Which orbitals give the best lower bound from a few operators: 6 electrons in 5 orbitals of fluoroacetylene with its C1–H bond stretched to 2.45 Å

Fluoroacetylene (C₂HF, SMILES C#CF, with its heavy atoms numbered from the left), with its C1–H bond stretched from 1.05 to 2.45 Å. Bond lengths in Å: C1–C2 1.19. We keep 6 electrons in 5 atom-centred combinations of RHF/6-31G* orbitals, and freeze the other 16. They are 1 = p(F), 2 = sp(C1→H), 3 = s(H), 4 = p(C1), 5 = p(C2).

Let a_p and b_p remove an up and a down electron from orbital p, and E_pq = a_p†a_q + b_p†b_q. Then H = Σ h_pq E_pq + ½ Σ (pq|rs) (E_pq E_rs − δ_qr E_ps) is defined by these rounded integrals, with h_pq = h_qp and (pq|rs) = (qp|rs) = (rs|pq). Any others are set to zero. That can drop small repulsion integrals, apart from their mean field, which we add to h. With that and the rounding, this H is only a model of the active space. Energies are in millihartree.
h11 = −2445, h22 = −2063, h33 = −1341, h44 = −1919, h55 = −1948, h14 = 14, h15 = −117, h23 = −34, h45 = −157
(11|11) = 930, (11|22) = 180, (11|33) = 110, (11|44) = 207, (11|55) = 366, (22|22) = 658, (22|33) = 270, (22|44) = 553, (22|55) = 299, (33|33) = 649, (33|44) = 216, (33|55) = 148, (44|44) = 632, (44|55) = 366, (55|55) = 655
(15|15) = 4, (23|23) = 5, (24|24) = 70, (25|25) = 6, (45|45) = 7
(11|14) = 10, (11|15) = −9, (11|23) = −2, (11|45) = −11, (22|14) = 6, (22|15) = −6, (22|23) = −12, (22|45) = −16, (33|15) = −2, (33|23) = −17, (33|45) = −3, (44|14) = 5, (44|15) = −8, (44|23) = −13, (44|45) = −5, (55|14) = −3, (55|15) = −4, (55|23) = −7, (55|45) = −7
(12|24) = 2, (24|25) = −11

E₀ is the lowest energy of this finite-basis H for 6 electrons with total spin 0. ⟨H⟩ is linear in the moments γ_pq = ⟨E_pq⟩ and Γ(pq|rs) = ⟨E_pq E_rs⟩ − δ_qr γ_ps, the spin-free one- and two-electron reduced density matrices (RDMs). As H is real, we can take the state to be real, with γ_pq = γ_qp and Γ(pq|rs) = Γ(rs|pq) = Γ(qp|sr). Minimizing ⟨H⟩ over all values of the moments that meet a chosen set of necessary conditions is a semidefinite program, and gives a lower bound (the variational 2-RDM method, or bootstrap).

Our operators are the excitations E_pq, the triplet excitations M_pq = √6 b_p†a_q, the singlet pairs S_pq = b_q a_p + b_p a_q, the triplet pairs T_pq = √6 a_q a_p, the hole pairs S† and T†, and c_p = √2 a_p and c†. The square roots only clear fractions. Averaging a state over all directions of its spin leaves γ and Γ unchanged, so we always do so, for trial states too. Then γ and Γ determine the averages of our operators' products. Normal ordering gives
⟨E_pq†E_rs⟩ = δ_pr γ_qs + Γ(qp|rs)
⟨S_pq†S_rs⟩ = Γ(pr|qs) + Γ(ps|qr)
⟨T_pq†T_rs⟩ = Γ(pr|qs) − Γ(ps|qr)
For holes, add 2δ_pq w_rs + 2δ_rs w_pq − δ_ps w_rq − δ_rq w_ps to each Γ(pq|rs), where w = δ − γ.

The N-representability conditions that we impose are:
- Sum rules, two for the number of electrons and one for the total spin: Σ γ_pp = 6, Σ_r Γ(pq|rr) = 5γ_pq and Σ_r Γ(pr|rq) = −γ_pq.
- Box bounds: 0 ≤ γ_pp ≤ 2, 0 ≤ Γ(pp|qq) ≤ 4, and any other γ is within ±1 and Γ within ±2.
- ⟨A†A⟩ ≥ 0 for each single operator A above.
- The square O†O has ⟨O†O⟩ ≥ 0 for every real combination O of the operators in a chosen basis, so that their moment matrix ⟨A†B⟩ is positive semidefinite. It has a block for each type of operator, and the constant 1 counts as type E. Complete blocks give the P (S, T), Q (S†, T†) and G (E, M) conditions.

This H is small enough to diagonalize, so we do that first. To make a trial state, we take the main kets of the exact lowest state, and optimize and round their amplitudes. This trial state, which we don't normalize, gives an upper bound. In its kets, pq creates the singlet pair a_p†b_q† + a_q†b_p†, and pp creates a_p†b_p†.
ψ = 50|11 23 45⟩ + 35|11 23 44⟩ + 30|11 23 55⟩ + 22|11 22 45⟩ + 17|11 22 55⟩ + 14|11 22 44⟩ + 12|11 33 45⟩ − 12|14 23 55⟩ + 11|11 33 44⟩ + 9|15 23 44⟩ + 8|11 24 35⟩ + 7|11 33 55⟩ − 5|14 22 55⟩ + 4|15 22 44⟩ − 3|14 33 55⟩ + 3|15 33 44⟩ − 2|13 24 55⟩ + |23 44 55⟩
Its energy is U ≈ −8066.799, and its correlation energy, counted from the determinant of its most occupied natural orbitals, is 116. The orbitals hold 1.94, 1.07, 0.93, 1.06 and 1.00 electrons. By the gap we mean U minus the lower bound, and by a gain or loss a rise or fall of the lower bound. We also solve with complete blocks beforehand, and use that bound and E₀ to judge our progress and decide when to stop.

We start with these operators in the basis:
Complete blocks: M, S
The bound is then −8172.3.

A complete block is the same condition in any orbitals, but a few operators are not, and nor are the box bounds. We add up to 13 operators in these orbitals, and then start again in localized orbitals that span the same space. To set that budget, we made a first run in each set of orbitals, not shown here. Each could go past 13 operators while its gap was still large, but had to stop once it had 25 or more. They added 13 and 15 respectively. We took the smallest number, but at least 13. At each step we look for single operators or small groups that would rule out the current minimizer, and shortlist them, mainly by cheap estimates that use ψ. We try each candidate by solving again, and keep the one that raises the bound most per operator. Those that we show or work through are picked afterwards: the winner, and a sample that favours large gains and violations. Choices are made before rounding, and ties or very near ties are broken arbitrarily. Gains, losses and computed bounds follow from the rounded gaps, so a very small gain or loss shows as zero. Moments, matrix entries, weights and other diagnostics are each rounded from unrounded values, so they can disagree in the last digits, or show as zero when small. Numbers are computed in floating point unless they are called proved. Proved bounds are rounded outwards, and the windows between them come from the printed numbers, as do percentages. By the minimizer we mean the optimal moments, taken near their analytic centre if they aren't unique.

The dual solution is a certificate: it writes ⟨H⟩ as the bound plus nonnegative terms, such as weighted squares. A term's slack is its value in ψ, so the slacks add up to the gap and show where the bound, or ψ, falls short. In a tight certificate, an operator's square can therefore have a large weight only if the operator nearly annihilates ψ. A certificate's split into squares isn't unique, so squares that we quote in different places can come from different splits. If a square averages to −v at the minimizer, forcing it up to zero should raise the bound by about kv²/2, where k is its stiffness. A new operator often gains more than that, since it allows other squares too. One extra solve gives the stiffness of every square: 1/k = gᵀ(∇²Φ)⁻¹g, where g is the gradient of that average with respect to the independent moments, and Φ = −μ Σ log det is the interior-point solver's barrier, summed over the blocks and scalar inequalities, at the central path's point with μ = gap/200.

Step 1. The gap is 105.5. We try 22 candidates, and show 8.
Slack in each block or other part of the certificate, leaving out any that rounds to zero: single operators 27, M 70, S 9.
Terms with most slack, taking at most one from each block: the square of M25 − 0.24 M21 + 0.22 M35 − 0.22 M24 + … with weight 58 has 30; the square of S33† with weight 29 has 11.
(a) The minimizer has Γ(22|55) = 1.81 (1.07 in ψ), γ22 = 1.13, γ55 = 1.03, Γ(22|22) = 0.25, Γ(22|45) = 0.89, Γ(45|54) = 0.60, Γ(45|55) = 0.30 and Γ(55|55) = 0.18. For O = E22 − E55 − 0.3 E45,
⟨O†O⟩ = [γ22 + Γ(22|22)] + [γ55 + Γ(55|55)] + 0.09[γ55 + Γ(45|54)] − 2Γ(22|55) − 0.6Γ(22|45) + 0.6Γ(45|55) = 1.38 + 1.21 + 0.15 − 3.62 − 0.53 + 0.18 = −1.23, against 0.27 in ψ.
Adding E22, E45 and E55 would give the enlarged matrix the lowest eigenvalue −0.59, whose eigenvector's square has stiffness 340, which suggests a gain of 59. They gain 35.9.
(b) For O = E22 − E55,
⟨O†O⟩ = [γ22 + Γ(22|22)] + [γ55 + Γ(55|55)] − 2Γ(22|55) = 1.38 + 1.21 − 3.62 = −1.03, against 0.45 in ψ.
Adding E22 and E55 would give eigenvalue −0.52 and stiffness 310, so we expect 42. They gain 27.5.
(c) The minimizer has γ33 = 1.02 (0.93 in ψ) and Γ(23|33) = 0.16 (0.23 in ψ; coefficient −34 in ⟨H⟩). For A = S33† and B = S23†,
⟨A†A⟩ = 4 − 4γ33 + 2Γ(33|33) = 0
⟨A†B⟩ = −2γ23 + 2Γ(23|33) = −0.88, ⟨B†B⟩ = 2 − γ22 − γ33 + Γ(22|33) + Γ(23|32) = 1.54
So O = A + 0.5B has ⟨O†O⟩ = −0.50, against 0.005 in ψ.
Adding S23† and S33† would give eigenvalue −0.40 and stiffness 500, so we expect 40. They gain 23.2.
Gains from other candidates: E22, E23 and E55 → 32.7; E24 and E34 → 5.2; E24, E34 and E35 → 10.0; E33 and E44 → 23.8; T24†, T34† and T35† → 9.2.
We keep E22 and E55. To see why E22 and E55 go together, note that E22|11 23 45⟩ = E55|11 23 45⟩. So this ket of ψ is annihilated by E22 − E55. Its square averages to 0.45 in ψ, against 1.3 for E22 alone. The new certificate has E55 in the square of E55 − 0.87 E22, with weight 50.

Step 2. The gap is 78.0. We try 23 candidates, and show 10.
(a) The minimizer has γ33 = 1.02 (0.93 in ψ) and γ22 = 1.20 (1.07 in ψ). For A = T13† and B = T12†,
⟨A†A⟩ = 6 − 3γ11 − 3γ33 + Γ(11|33) − Γ(13|31) = 0
⟨A†B⟩ = −3γ23 + Γ(11|23) − Γ(12|31) = −0.20, ⟨B†B⟩ = 6 − 3γ11 − 3γ22 + Γ(11|22) − Γ(12|21) = 0.30
So O = A + 0.5B has ⟨O†O⟩ = −0.13, against 0.064 in ψ.
Adding T12† and T13† would give eigenvalue −0.10 and stiffness 230, so we expect 1.2. They gain 1.8.
(b) The minimizer has γ33 = 1.02 (0.93 in ψ), Γ(23|33) = 0.17 (0.23 in ψ; coefficient −34 in ⟨H⟩), γ22 = 1.20, γ23 = 0.65, Γ(22|33) = 1.14, Γ(23|32) = 0.49 and Γ(33|33) = 0.04. For O = S33† + 0.5 S23†,
⟨O†O⟩ = [4 − 4γ33 + 2Γ(33|33)] + 0.25[2 − γ22 − γ33 + Γ(22|33) + Γ(23|32)] + [2Γ(23|33) − 2γ23] = 0.00 + 0.35 − 0.96 = −0.61, against 0.005 in ψ.
Adding S23† and S33† would give eigenvalue −0.48 and stiffness 590, so we expect 68. They gain 26.2.
(c) The minimizer has Γ(22|44) = 0.73 (1.12 in ψ) and Γ(22|33) = 1.14 (0.87 in ψ). For A = E33, B = E44, C = E22 and D = E23,
⟨A†A⟩ = γ33 + Γ(33|33) = 1.05
⟨A†B⟩ = Γ(33|44) = 1.22, ⟨B†B⟩ = γ44 + Γ(44|44) = 1.25
⟨A†C⟩ = Γ(22|33) = 1.14, ⟨B†C⟩ = Γ(22|44) = 0.73, ⟨C†C⟩ = γ22 + Γ(22|22) = 1.59
⟨A†D⟩ = Γ(23|33) = 0.17, ⟨B†D⟩ = Γ(23|44) = 0.82, ⟨C†D⟩ = γ23 + Γ(22|23) = 1.09, ⟨D†D⟩ = γ33 + Γ(23|32) = 1.51
So O = A − 0.7B − 0.6C + 0.6D has ⟨O†O⟩ = −1.0, against 0.25 in ψ.
Adding E23, E33 and E44 would give eigenvalue −0.44 and stiffness 200, so we expect 19. They gain 41.0, and separately they gain 5.2, 0.9 and 0.2.
Gains from other candidates: the constant → 1.3; E14 → 1.1; E23 → 5.2; E41 → 0.7; E45 → 8.4; S15† and S45† → 0.7; S22† and S23† → 1.0.
We keep E23, E33 and E44.

Step 3. The gap is 37.0. We try 22 candidates, and show 9.
The off-diagonal moments that lower the minimizer's energy most, relative to ψ, are Γ(24|24) = −0.12 (0.00 in ψ; coefficient 70 in ⟨H⟩), γ15 = 0.268 (0.244 in ψ; coefficient −234 in ⟨H⟩), Γ(23|33) = 0.31 (0.23 in ψ; coefficient −34 in ⟨H⟩) and Γ(24|52) = −0.40 (−0.47 in ψ; coefficient −22 in ⟨H⟩).
add | lowest eigenvector of the enlarged matrix | eigenvalue −v | eigenvector's square in ψ | k | kv²/2 | gain
E11, E32 | 0.8 E22 − 0.3 E11 − 0.3 E33 − 0.2 E55 + … | −0.14 | 0.090 | 860 | 8.4 | 14.4
E15 | 0.7 E15 − 0.6 E33 + 0.3 E55 + 0.2 E44 + … | −0.051 | 0.016 | 170 | 0.2 | 1.2
E32 | 0.6 E22 − 0.6 E33 − 0.3 E55 + 0.2 E32 + … | −0.088 | 0.066 | 2800 | 11 | 10.0
E45 | 0.6 E22 − 0.6 E55 − 0.4 E45 + 0.3 E44 + … | −0.11 | 0.080 | 500 | 3.0 | 5.4
S11†, S15† | 0.7 S11† − 0.7 S15† | −0.045 | 0.029 | 1000 | 1.0 | 1.2
S22†, S23† | 0.9 S22† + 0.3 S23† | −0.19 | 0.008 | 200 | 3.6 | 3.9
S22†, S23†, S44† | 0.9 S22† + 0.3 S23† + 0.2 S44† | −0.25 | 0.039 | 270 | 8.4 | 7.0
S22†, S44† | S22† + 0.3 S44† | −0.067 | 0.15 | 590 | 1.3 | 1.3
T13†, T34† | T13† + 0.3 T34† | −0.11 | 0.010 | 110 | 0.7 | 0.7
We keep E32, which moves an electron from sp(C1→H) to s(H). The new certificate has E32 in the square of E33 − 0.48 E22 − 0.42 E44 − 0.22 E32 + …, with weight 118, and its cross terms with E32 supply −53 of the coefficient −68 of γ23 in ⟨H⟩.

Step 4. The gap is 26.97. We try 22 candidates, and show 11.
Slack by part: single operators 4.0, E 8.6, M 10.8, S 3.6.
Terms with most slack: the square of E22 − 0.7 E33 − 0.6 E55 − 0.31 E23 + … with weight 39 has 6; the square of M25 − 0.41 M52 − 0.4 M24 + 0.36 M34 + … with weight 12 has 5; the square of S22† with weight 22 has 2.7.
(a) The minimizer has γ45 = 0.83 (0.90 in ψ; coefficient −314 in ⟨H⟩) and Γ(11|55) = 1.76 (1.90 in ψ). For A = T15† and B = T14†,
⟨A†A⟩ = 6 − 3γ11 − 3γ55 + Γ(11|55) − Γ(15|51) = 0
⟨A†B⟩ = −3γ45 + Γ(11|45) − Γ(14|51) = 0.093, ⟨B†B⟩ = 6 − 3γ11 − 3γ44 + Γ(11|44) − Γ(14|41) = 0.13
So O = A − 0.5B has ⟨O†O⟩ = −0.061, against 0.0004 in ψ.
Adding T14† and T15† would give eigenvalue −0.049 and stiffness 580, so we expect 0.70. They gain 1.39.
(b) The minimizer has Γ(22|55) = 1.32 (1.07 in ψ) and Γ(22|44) = 0.97 (1.12 in ψ). For A = E22, B = E55, C = E45 and D = E44,
⟨A†A⟩ = γ22 + Γ(22|22) = 1.55
⟨A†B⟩ = Γ(22|55) = 1.32, ⟨B†B⟩ = γ55 + Γ(55|55) = 1.25
⟨A†C⟩ = Γ(22|45) = 0.98, ⟨B†C⟩ = Γ(45|55) = 0.36, ⟨C†C⟩ = γ55 + Γ(45|54) = 1.47
⟨A†D⟩ = Γ(22|44) = 0.97, ⟨B†D⟩ = Γ(44|55) = 0.70, ⟨C†D⟩ = γ45 + Γ(44|45) = 1.25, ⟨D†D⟩ = γ44 + Γ(44|44) = 1.36
So O = A − B − 0.8C + 0.5D has ⟨O†O⟩ = −0.28, against 0.22 in ψ.
Adding E45 would give eigenvalue −0.11 and stiffness 450, so we expect 2.7. It gains 4.83.
(c) The minimizer has Γ(11|55) = 1.76 (1.90 in ψ). For A = S15† and B = S45†,
⟨A†A⟩ = 2 − γ11 − γ55 + Γ(11|55) + Γ(15|51) = 0
⟨A†B⟩ = −γ14 + Γ(14|55) + Γ(15|54) = 0.27, ⟨B†B⟩ = 2 − γ44 − γ55 + Γ(44|55) + Γ(45|54) = 1.20
So O = A − 0.2B has ⟨O†O⟩ = −0.060, against 0.0002 in ψ.
Adding S15† and S45† would give eigenvalue −0.060 and stiffness 2300, so we expect 4.1. They gain 2.41.
Gains from other candidates: E11 → 4.35; E11 and E54 → 8.07; E51 → 1.61; S11† and S15† → 1.50; S15† and S44† → 0.69; S15† and S55† → 4.13; S22†, S23† and S44† → 7.39; S22†, S44† and S45† → 4.50.
We keep E45, which moves an electron from p(C2) to p(C1).

In tables, O combines the new operators, and perhaps some already in the basis, so that its square has a negative average at the minimizer.

Steps 5 to 7, showing only what we keep:
step | gap | add | O | ⟨O†O⟩ | in ψ | gain
5 | 22.14 | E11, E54 | E22 − E55 − 0.7 E11 + 0.6 E33 + 0.6 E54 | −0.31 | 0.10 | 8.63
6 | 13.51 | S22†, S44†, S45† | S22† + 0.7 S44† + 0.5 S45† | −0.47 | 0.13 | 3.13
7 | 10.38 | S23† | S22† + 0.3 S23† | −0.073 | 0.0028 | 1.36

With 13 operators added, the bound is −8075.82 and the gap is 9.02.

The sum-of-squares certificate for the conditions that we chose, rounded to rational numbers and verified in exact arithmetic, proves E₀ ≥ −8075.83. These are some of its main squares:
weight | operator | slack
204 | E33 − 0.41 E55 − 0.29 E44 + 0.26 E23 + … | 1.1
89 | M44 + 0.61 M33 + 0.59 M55 + 0.56 M22 + … | 0.5
21 | M55 + 0.74 M45 − 0.68 M54 + 0.56 M22 + … | 0.3
The sum E44 + E55 counts the electrons in p(C1) and p(C2) together, and that number fluctuates much less than its parts: its variance is 0.056 in ψ, against 0.35 for E55 alone.
The sum M44 + M55 is √6 times the spin-lowering operator of p(C1) and p(C2) together, whose spins largely cancel: its square averages to 0.28 in ψ, against 2.0 for M44 alone.
The operator M55 + M45 puts an electron into the bonding combination of p(C2) and p(C1), φ5 + φ4 (where φ_p is orbital p), which already holds 1.93 electrons. So its square averages to only 0.28 in ψ, against 2.0 for M55 alone.

With the trial state, we have proved −8075.83 ≤ E₀ ≤ −8066.79, a window of 9.04, or 7.8% of ψ's correlation energy. Our earlier diagonalization gave E₀ ≈ −8067.20, so the lower bound is off by 8.63 and the upper by 0.41.

Now take localized orbitals. In terms of the first set of orbitals χ, they are:
1 = p(F) ≈ 0.99χ1 − 0.12χ4 + 0.12χ5
2 = σ(C1–H) ≈ 0.79χ2 + 0.61χ3
3 = π(C1–C2) ≈ 0.71χ4 + 0.70χ5
4 = σ*(C1–H) ≈ 0.61χ2 − 0.79χ3
5 = π*(C1–C2) ≈ 0.17χ1 + 0.69χ4 − 0.70χ5
The integrals are rounded afresh, so E₀ may change a little:
h11 = −2458, h22 = −1827, h33 = −2091, h44 = −1578, h55 = −1763, h13 = −74, h15 = −24, h24 = −342, h35 = 4
(11|11) = 886, (11|22) = 155, (11|33) = 280, (11|44) = 141, (11|55) = 325, (22|22) = 453, (22|33) = 315, (22|44) = 444, (22|55) = 331, (33|33) = 500, (33|44) = 275, (33|55) = 493, (44|44) = 507, (44|55) = 288, (55|55) = 515
(13|13) = 5, (15|15) = 30, (23|23) = 18, (24|24) = 179, (25|25) = 30, (34|34) = 10, (35|35) = 135, (45|45) = 19
(11|13) = 14, (11|15) = 113, (11|24) = 36, (11|35) = −77, (22|13) = −15, (22|15) = −25, (22|24) = 53, (22|35) = 88, (33|13) = −4, (33|15) = −32, (33|24) = 115, (33|35) = −4, (44|13) = −12, (44|15) = −21, (44|24) = −41, (44|35) = 71, (55|15) = −27, (55|24) = 126, (55|35) = −9
(12|23) = −3, (12|25) = −4, (12|34) = −2, (12|45) = −3, (13|24) = −8, (13|35) = −22, (14|23) = −2, (14|25) = −3, (14|34) = −2, (14|45) = −2, (15|24) = −12, (15|35) = −8, (23|25) = 21, (23|34) = 13, (23|45) = 16, (24|35) = 45, (25|34) = 14, (25|45) = 23, (34|45) = 12

As before, we first diagonalize H, solve with complete blocks, and make a trial state:
ψ = 100|11 22 33⟩ − 45|11 33 44⟩ − 16|11 22 55⟩ − 11|11 24 33⟩ + 8|11 44 55⟩ + 7|11 23 45⟩ + 2|11 24 55⟩ − 2|13 22 55⟩ + |11 24 35⟩ − |12 33 45⟩ + |13 44 55⟩ − |22 33 55⟩
Its energy is U ≈ −8068.725, and its correlation energy, counted from its first ket, is 110. The orbitals hold 2.00, 1.64, 1.93, 0.36 and 0.07 electrons.

With the same starting basis, the bound is −8397.

Step 1. The gap is 328. We try 22 candidates, and show 8.
Slack by part: single operators 8, M 177, S 143.
Terms with most slack: the square of S15 + 0.57 S11 − 0.33 S13 + 0.2 S35 + … with weight 59 has 94; the square of M25 − 0.91 M43 + 0.67 M32 − 0.57 M54 + … with weight 10 has 53.
(a) The minimizer has Γ(22|33) = 1.83 (3.18 in ψ) and γ55 = 0.74 (0.07 in ψ). For A = T23† and B = T25†,
⟨A†A⟩ = 6 − 3γ22 − 3γ33 + Γ(22|33) − Γ(23|32) = 0
⟨A†B⟩ = −3γ35 + Γ(22|35) − Γ(23|52) = −0.88, ⟨B†B⟩ = 6 − 3γ22 − 3γ55 + Γ(22|55) − Γ(25|52) = 0.43
So O = A + 0.8B has ⟨O†O⟩ = −1.1, against 0.71 in ψ.
Adding T23† and T25† would give eigenvalue −0.69 and stiffness 39, so we expect 9. They gain 12.
(b) The minimizer has Γ(11|35) = 1.34 (0.01 in ψ; coefficient −154 in ⟨H⟩), Γ(11|11) = 0.67 (2.00 in ψ), Γ(22|35) = −0.62 (0.01 in ψ; coefficient 176 in ⟨H⟩), γ11 = 1.33, γ22 = 1.31, γ55 = 0.74, Γ(11|22) = 2.37, Γ(22|22) = 0.69 and Γ(35|53) = −0.74. For O = E35 − 0.9 E11 + 0.7 E22,
⟨O†O⟩ = [γ55 + Γ(35|53)] + 0.81[γ11 + Γ(11|11)] + 0.49[γ22 + Γ(22|22)] − 1.8Γ(11|35) + 1.4Γ(22|35) − 1.26Γ(11|22) = 0.00 + 1.62 + 0.98 − 2.41 − 0.87 − 2.99 = −3.67, against 0.74 in ψ.
Adding E11, E22 and E35 would give eigenvalue −1.6 and stiffness 110, so we expect 141. They gain 113.
(c) The minimizer has Γ(13|51) = −1.35 (−0.01 in ψ; coefficient 0 in ⟨H⟩) and Γ(11|35) = 1.34 (0.01 in ψ; coefficient −154 in ⟨H⟩). For A = T13† and B = T15†,
⟨A†A⟩ = 6 − 3γ11 − 3γ33 + Γ(11|33) − Γ(13|31) = 0.07
⟨A†B⟩ = −3γ35 + Γ(11|35) − Γ(13|51) = 2.79, ⟨B†B⟩ = 6 − 3γ11 − 3γ55 + Γ(11|55) − Γ(15|51) = 0.28
So O = A − B has ⟨O†O⟩ = −5.2, against less than 0.01 in ψ.
Adding T13† and T15† would give eigenvalue −2.6 and stiffness 59, so we expect 199. They gain 135.
Gains from other candidates: E11, E35 and E44 → 55; S22†, S24† and S44† → 86; S22† and S44† → 30; S24† and S44† → 52; T13 and T15 → 30.
We keep T13† and T15†. Since T15† puts an electron into the nearly full p(F), it nearly annihilates ψ, and its square averages to only 0.0005 there. The new certificate has T15† in the square of T15† − 0.83 T13†, with weight 62, and its cross terms with T15† supply −103 of the coefficient −154 of Γ(11|35) in ⟨H⟩.

Step 2. The gap is 192.9. We try 22 candidates, and show 8.
Terms with most slack: the square of M35 + 0.48 M33 + 0.36 M42 + 0.33 M55 + … with weight 37 has 48; the square of S15 − 0.4 S44 − 0.36 S22 − 0.3 S55 + … with weight 52 has 30.
(a) The minimizer has Γ(11|11) = 1.18 (2.00 in ψ), Γ(11|15) = −0.24 (0.00 in ψ; coefficient 226 in ⟨H⟩), γ11 = 1.59, γ15 = 0.03, γ55 = 0.51, Γ(11|55) = 0.34 and Γ(15|51) = −0.13. For O = S11† + 0.9 S15†,
⟨O†O⟩ = [4 − 4γ11 + 2Γ(11|11)] + 0.81[2 − γ11 − γ55 + Γ(11|55) + Γ(15|51)] + 1.8[2Γ(11|15) − 2γ15] = 0.00 + 0.09 − 0.97 = −0.88, against less than 0.001 in ψ.
Adding S11† and S15† would give eigenvalue −0.50 and stiffness 490, so we expect 61. They gain 54.0.
(b) The minimizer has Γ(11|33) = 2.54 (3.87 in ψ) and γ55 = 0.51 (0.07 in ψ). For A = T13†, B = T15† and C = T35†,
⟨A†A⟩ = 6 − 3γ11 − 3γ33 + Γ(11|33) − Γ(13|31) = 0.23
⟨A†B⟩ = −3γ35 + Γ(11|35) − Γ(13|51) = 0.19, ⟨B†B⟩ = 6 − 3γ11 − 3γ55 + Γ(11|55) − Γ(15|51) = 0.16
⟨A†C⟩ = 3γ15 + Γ(13|35) − Γ(15|33) = 0.55, ⟨B†C⟩ = −3γ13 + Γ(13|55) − Γ(15|53) = −0.13, ⟨C†C⟩ = 6 − 3γ33 − 3γ55 + Γ(33|55) − Γ(35|53) = 0.68
So O = A − 0.7B − 0.7C has ⟨O†O⟩ = −0.52, against 0.008 in ψ.
Adding T35† would give eigenvalue −0.27 and stiffness 63, so we expect 2.3. It gains 4.8.
(c) The minimizer has γ44 = 0.98 (0.36 in ψ) and Γ(12|41) = −0.85 (0.10 in ψ; coefficient 0 in ⟨H⟩). For A = T12†, B = T14† and C = T45†,
⟨A†A⟩ = 6 − 3γ11 − 3γ22 + Γ(11|22) − Γ(12|21) = 0.84
⟨A†B⟩ = −3γ24 + Γ(11|24) − Γ(12|41) = 1.66, ⟨B†B⟩ = 6 − 3γ11 − 3γ44 + Γ(11|44) − Γ(14|41) = 0
⟨A†C⟩ = Γ(14|25) − Γ(15|24) = −1.76, ⟨B†C⟩ = 3γ15 + Γ(14|45) − Γ(15|44) = −0.08, ⟨C†C⟩ = 6 − 3γ44 − 3γ55 + Γ(44|55) − Γ(45|54) = 2.65
So O = A − B + 0.4C has ⟨O†O⟩ = −3.4, against 0.77 in ψ.
Adding T12†, T14† and T45† would give eigenvalue −1.6 and stiffness 35, so we expect 45. They gain 30.3, though none of them helps alone.
Gains from other candidates: E12 and E14 → 11.6; E24, E35 and E42 → 52.5; T12† and T14† → 30.1; T23† and T34† → 13.2; T23† and T45† → 19.4.
We keep S11† and S15†. Since S11† puts an electron into the nearly full p(F), it nearly annihilates ψ, and its square averages to only 0.0003 there. The new certificate has S11† in the square of S11† + 0.44 S15†, with weight 191.

Step 3. The gap is 138.9. We try 22 candidates, and show 9.
Slack by part: single operators 5, M 111, S 23.
Terms with most slack: the square of M35 + 0.54 M33 + 0.53 M55 + 0.4 M44 + … with weight 41 has 43; the square of S35 + 0.57 S44 + 0.43 S22 − 0.06 S13 + … with weight 85 has 11.
(a) The minimizer has γ44 = 0.95 (0.36 in ψ), Γ(24|44) = 0.30 (0.08 in ψ; coefficient −82 in ⟨H⟩), Γ(24|42) = −0.36 (0.01 in ψ; coefficient 179 in ⟨H⟩), γ22 = 1.41, γ24 = −0.22, Γ(22|44) = 0.72 and Γ(44|44) = 0.58. For O = S24† − 0.5 S44†,
⟨O†O⟩ = [2 − γ22 − γ44 + Γ(22|44) + Γ(24|42)] + 0.25[4 − 4γ44 + 2Γ(44|44)] − [2Γ(24|44) − 2γ24] = 0.00 + 0.34 − 1.04 = −0.70, against 0.49 in ψ.
Adding S24† and S44† would give eigenvalue −0.55 and stiffness 240, so we expect 36. They gain 35.7, and separately they gain 0.8 and 0.0.
(b) The minimizer has Γ(11|33) = 2.57 (3.87 in ψ) and Γ(11|35) = 0.27 (0.01 in ψ; coefficient −154 in ⟨H⟩). For A = S13† and B = S15†,
⟨A†A⟩ = 2 − γ11 − γ33 + Γ(11|33) + Γ(13|31) = 0
⟨A†B⟩ = −γ35 + Γ(11|35) + Γ(13|51) = 0.43, ⟨B†B⟩ = 2 − γ11 − γ55 + Γ(11|55) + Γ(15|51) = 0.04
So O = A − B has ⟨O†O⟩ = −0.82, against 0.002 in ψ.
Adding S13† would give eigenvalue −0.41 and stiffness 320, so we expect 27. It gains 17.4.
Gains from other candidates: E24, E35 and E42 → 51.4; S22†, S24† and S44† → 44.2; S22† and S44† → 21.9; S24† → 0.8; T12† and T14† → 23.5; T23† and T34† → 10.0; T24† → 0.2.
We keep S24† and S44†. Note that S24†|11 24 33⟩ = −S44†|11 22 33⟩. These kets have amplitudes −11 and 100 in ψ, so they cancel in S24† − 0.11 S44†. Its square averages to 0.0041 in ψ, against 0.043 for S24† alone. The new certificate has S44† in the square of S24† − 0.16 S15† − 0.15 S44† + 0.04 S11†, with weight 158.

Step 4. The gap is 103.2. We try 22 candidates, and show 9.
Terms with most slack: the square of M25 − 0.4 M23 − 0.31 M43 − 0.22 M54 + … with weight 46 has 33; the square of S44 − 0.89 S24 − 0.57 S35 + 0.51 S22 + … with weight 40 has 8.
(a) The minimizer has Γ(24|35) = −1.11 (−0.08 in ψ; coefficient 90 in ⟨H⟩), Γ(24|53) = −0.36 (0.05 in ψ; coefficient 90 in ⟨H⟩), γ22 = 1.52, γ44 = 0.63, γ55 = 0.35, Γ(24|24) = −0.66, Γ(24|42) = −0.13 and Γ(35|53) = −0.09. For O = E35 + 0.7 E24 + 0.7 E42,
⟨O†O⟩ = [γ55 + Γ(35|53)] + 0.49[γ44 + Γ(24|42)] + 0.49[γ22 + Γ(24|42)] + 1.4Γ(24|53) + 1.4Γ(24|35) + 0.98Γ(24|24) = 0.26 + 0.25 + 0.68 − 0.50 − 1.55 − 0.65 = −1.51, against 0.28 in ψ.
Adding E24, E35 and E42 would give eigenvalue −0.77 and stiffness 110, so we expect 33. They gain 35.9.
(b) The minimizer has Γ(22|22) = 1.29 (1.61 in ψ), γ22 = 1.522 and Γ(44|44) = 0.45. For O = S22† + 0.5 S44†,
⟨O†O⟩ = [4 − 4γ22 + 2Γ(22|22)] + 0.25[4 − 4γ44 + 2Γ(44|44)] + 2Γ(24|24) = 0.49 + 0.60 − 1.32 = −0.23, against 0.008 in ψ.
Adding S22† would give eigenvalue −0.32 and stiffness 93, so we expect 4.8. It gains 8.5.
Gains from other candidates: E23 and E45 → 3.3; E24, E35 and E53 → 27.4; E25, E43 and E45 → 6.7; S13† → 2.4; S33† → 0.9; S33†, S35† and S55† → 16.5; T12† and T14† → 9.4.
We keep E24, E35 and E42. Note that E24|11 33 44⟩ = E42|11 22 33⟩. These kets have amplitudes −45 and 100 in ψ, so they cancel in E24 + 0.45 E42. Its square averages to 0.052 in ψ, against 0.37 for E24 alone. The new certificate has E42 in the square of E35 + 0.89 E24 + 0.64 E42, with weight 38, and its cross terms with E42 supply 49 of the coefficient 90 of Γ(24|35) in ⟨H⟩.

Step 5. The gap is 67.3. We try 23 candidates, and show 6.
Terms with most slack: the square of S55 − 0.72 S35 + 0.42 S33 + 0.22 S44 + … with weight 54 has 16; the square of M25 − 0.38 M23 + 0.27 M32 + 0.17 M41 + … with weight 35 has 13.
Off the diagonal, the energy is lowered most by Γ(35|35) = −0.58 (−0.31 in ψ; coefficient 135 in ⟨H⟩), γ24 = −0.05 (−0.10 in ψ; coefficient −684 in ⟨H⟩) and Γ(22|35) = −0.19 (0.01 in ψ; coefficient 176 in ⟨H⟩).
add | eigenvector | −v | in ψ | k | kv²/2 | gain
E13 | 0.6 E24 + 0.5 E13 + 0.5 E35 + 0.4 E42 | −0.015 | 0.055 | 150 | <0.1 | 0.1
E15 | 0.7 E15 − 0.5 E24 − 0.4 E42 − 0.3 E35 | −0.52 | 0.10 | 75 | 10 | 9.6
E53 | 0.7 E35 + 0.5 E24 + 0.4 E42 + 0.3 E53 | −0.21 | 0.10 | 980 | 22 | 12.0
S22† | 0.9 S22† + 0.4 S44† − 0.2 S24† − 0.1 S11† + … | −0.30 | 0.002 | 72 | 3.2 | 4.8
S33†, S55† | 0.8 S33† + 0.4 S24† + 0.3 S55† − 0.2 S15† + … | −0.31 | 0.084 | 210 | 10 | 11.1
T12†, T14† | 0.7 T14† − 0.7 T12† | −0.57 | 0.002 | 78 | 13 | 15.5
We keep E53, which moves an electron from π(C1–C2) to π*(C1–C2). Note that E35|11 22 55⟩ = E53|11 22 33⟩. These kets have amplitudes −16 and 100 in ψ, so they cancel in E35 + 0.16 E53. Its square averages to 0.0049 in ψ, against 0.056 for E35 alone. The new certificate has E53 in the square of E35 + 0.67 E24 + 0.44 E42 + 0.34 E53, with weight 41, and its cross terms with E53 supply 28 of the coefficient 135 of Γ(35|35) in ⟨H⟩.

Step 6. The gap is 55.3. We try 22 candidates, and show 9.
add | eigenvector | −v | in ψ | k | kv²/2 | gain
E15 | 0.7 E15 − 0.5 E24 − 0.4 E42 − 0.3 E35 + … | −0.48 | 0.072 | 75 | 8.6 | 7.9
S13† | 0.7 S13† − 0.5 S15† − 0.5 S11† − 0.08 S24† + … | −0.11 | 0.002 | 250 | 1.5 | 2.0
S22† | 0.9 S22† + 0.5 S44† − 0.1 S11† + … | −0.31 | 0.009 | 71 | 3.4 | 4.7
S22†, S33†, S55† | 0.7 S33† + 0.6 S22† + 0.3 S44† + 0.2 S24† + … | −0.48 | 0.030 | 130 | 15 | 18.8
S33†, S35†, S55† | 0.8 S33† − 0.4 S35† + 0.2 S55† + 0.2 S24† + … | −0.45 | 0.039 | 150 | 15 | 19.0
S33†, S55† | 0.9 S33† + 0.4 S24† + 0.3 S11† + 0.2 S55† + … | −0.33 | 0.041 | 170 | 9.3 | 10.6
T12†, T14† | 0.7 T14† − 0.7 T12† | −0.53 | 0.002 | 72 | 10 | 13.9
T24† | 0.9 T24† − 0.4 T13† − 0.06 T15† | −0.089 | 0.019 | 14 | 0.1 | 0.2
T35† | 0.7 T15† + 0.6 T35† − 0.3 T13† | −0.20 | 0.006 | 52 | 1.0 | 1.7
We keep E15, which moves an electron from π*(C1–C2) to p(F).

Steps 7 and 8, showing only what we keep:
step | gap | add | O | ⟨O†O⟩ | in ψ | gain
7 | 47.4 | S22† | S22† + 0.5 S44† | −0.45 | 0.008 | 6.3
8 | 41.1 | S35† | S22† + 0.9 S35† + 0.5 S44† | −0.17 | 0.011 | 5.6

With 13 operators added, the bound is −8104.2 and the gap is 35.5.

The sum-of-squares certificate for the conditions that we chose, rounded to rational numbers and verified in exact arithmetic, proves E₀ ≥ −8104.2. These are some of its main squares:
weight | operator | slack
48 | S44 − 0.82 S24 + 0.38 S22 + 0.08 S55 + … | 0.2
42 | E35 + 0.65 E24 + 0.45 E42 − 0.42 E15 + … | 3.2
34 | S22† + 0.62 S35† + 0.52 S44† + 0.07 S15† | 0.5

With the trial state, we have proved −8104.2 ≤ E₀ ≤ −8068.7, a window of 35.5, or 32% of ψ's correlation energy. Our earlier diagonalization gave E₀ ≈ −8069.4, so the lower bound is off by 34.8 and the upper by 0.7.

Each set of orbitals has its own trial state, and complete blocks would leave them gaps of 4.48 and 4.76. So to compare them, we give how far each gap is above that:
operators added, at most | atom-centred orbitals | localized orbitals
0 | 101.0 | 323
3 | 73.5 | 188.1
5 | 32.5 | 134.1
8 | 17.66 | 98.4
10 | 9.03 | 50.5
13 | 4.54 | 30.7